Frenkel–Kontorova chain in the potential (1 − cos x) + 0.4(1 − cos 3x)

An infinite classical chain has atoms at real positions xᵢ, measured as phases of the substrate (radians in H), and H = Σ [W(xᵢ₊₁ − xᵢ) + V(xᵢ)], with W(d) = (d − a)²/2 and V(x) = (1 − cos x) + 0.4(1 − cos 3x). Bound the least energy per site, E₀, over all configurations and mean spacings, for a = 35°, 55°, 100°, 120°, 130° and 175°.

Bounds are rounded outwards (lower ones down, upper ones up). Gaps come from the printed bounds.

Give the link from x to y the energy W(y − x) + (V(x) + V(y))/2 + u(y) − u(x). For any bounded u the last two terms telescope, so the cheapest link bounds E₀ from below. The symmetry (x, y) → (−y, −x) allows an odd u, so take u = Σ bₘ sin mx, with m = 1 to n. A linear program chooses the bₘ, and interval arithmetic on a refined grid, with a bound on the curvature between its points, proves each minimum. By periodicity only |y − x − a| ≤ π matters.

For a = 35°, the trial state, from a search of periodic ones, has every x = 0°. It gives E₀ ≤ 0.18658, while states with mean steps of 51.4° and 60° lie 381% and 445% higher (such comparisons use unrounded energies, and omit rivals with periods over 7 sites, which can lie closer or slightly lower). With u = 0 a cheapest link runs from about −8° to 8°, and changes sin x by 0.28, which a chain cannot do on average. Percentages are relative to the upper bound.

n | bₘ | lower bound | gap
0 | – | 0.0992 | 47%
1 | 0.6 | 0.18655 | 0.016%

For a = 55°, the trial state has every x = 0°. It gives E₀ ≤ 0.46074, while states with mean steps of 51.4° and 60° lie 86% and 101% higher. With u = 0 a cheapest link runs from about −13° to 13°, and changes sin x by 0.45.

n | bₘ | lower bound | gap
0 | – | 0.242 | 47%
1 | 0.965 | 0.46072 | 0.0043%

For a = 100°, the trial state takes x = −15.9°, 15.9°, 114.5°, 245.5° and repeats 360° further on, a mean step of 90°. It gives E₀ ≤ 1.01396, while states with mean steps of 102.9° and 120° lie 0.20% and 0.58% higher. With u = 0 a cheapest link runs from about 0° to 101°, and changes sin x by 0.98. A step is skipped if the linear program's unrounded optimum gains under 0.1% on the step before.

n | bₘ | lower bound | gap
0 | – | 0.686 | 32%
1 | 0.326 | 0.9794 | 3.4%
2 | – | gains under 0.1% | –
3 | 0.335, 0.041, −0.054 | 0.9959 | 1.8%
5 | not listed | 1.00844 | 0.54%
8 | not listed | 1.01367 | 0.029%

For a = 120°, the trial state takes x = 0°, 111.8°, 248.2° and repeats 360° further on, a mean step of 120°. It gives E₀ ≤ 0.95894, while states with mean steps of 102.9° and 90° lie 10% and 18% higher. With u = 0 a cheapest link runs from about −109° to 3°, and changes sin x by 1.0.

n | bₘ | lower bound | gap
0 | – | 0.707 | 26%
1 | 0.2648 | 0.95663 | 0.24%
2 | 0.2410, −0.0306 | 0.95867 | 0.028%

For a = 130°, the trial state takes x = 111.8°, 248.2°, 360° and repeats 360° further on, a mean step of 120°. It gives E₀ ≤ 0.97417, while states with mean steps of 102.9° and 144° lie 16% and 19% higher. With u = 0 a cheapest link runs from about −112° to 6°, and changes sin x by 1.0.

n | bₘ | lower bound | gap
0 | – | 0.738 | 24%
1 | 0.236 | 0.96540 | 0.90%
2 | 0.2090, −0.0385 | 0.96840 | 0.59%
3 | 0.2320, −0.0364, 0.0496 | 0.97413 | 0.0041%

For a = 175°, the trial state takes x = 127.2°, 342.7° and repeats 360° further on, a mean step of 180°. It gives E₀ ≤ 1.11132, while states with mean steps of 154.3° and 144° lie 9.2% and 15% higher. With u = 0 a cheapest link runs from about −126° to 16°, and changes sin x by 1.1.

n | bₘ | lower bound | gap
0 | – | 1.0550 | 5.1%
1 | 0.0494 | 1.10779 | 0.32%
2 | 0.036, −0.038 | 1.10936 | 0.18%

The lower bounds took 4 s.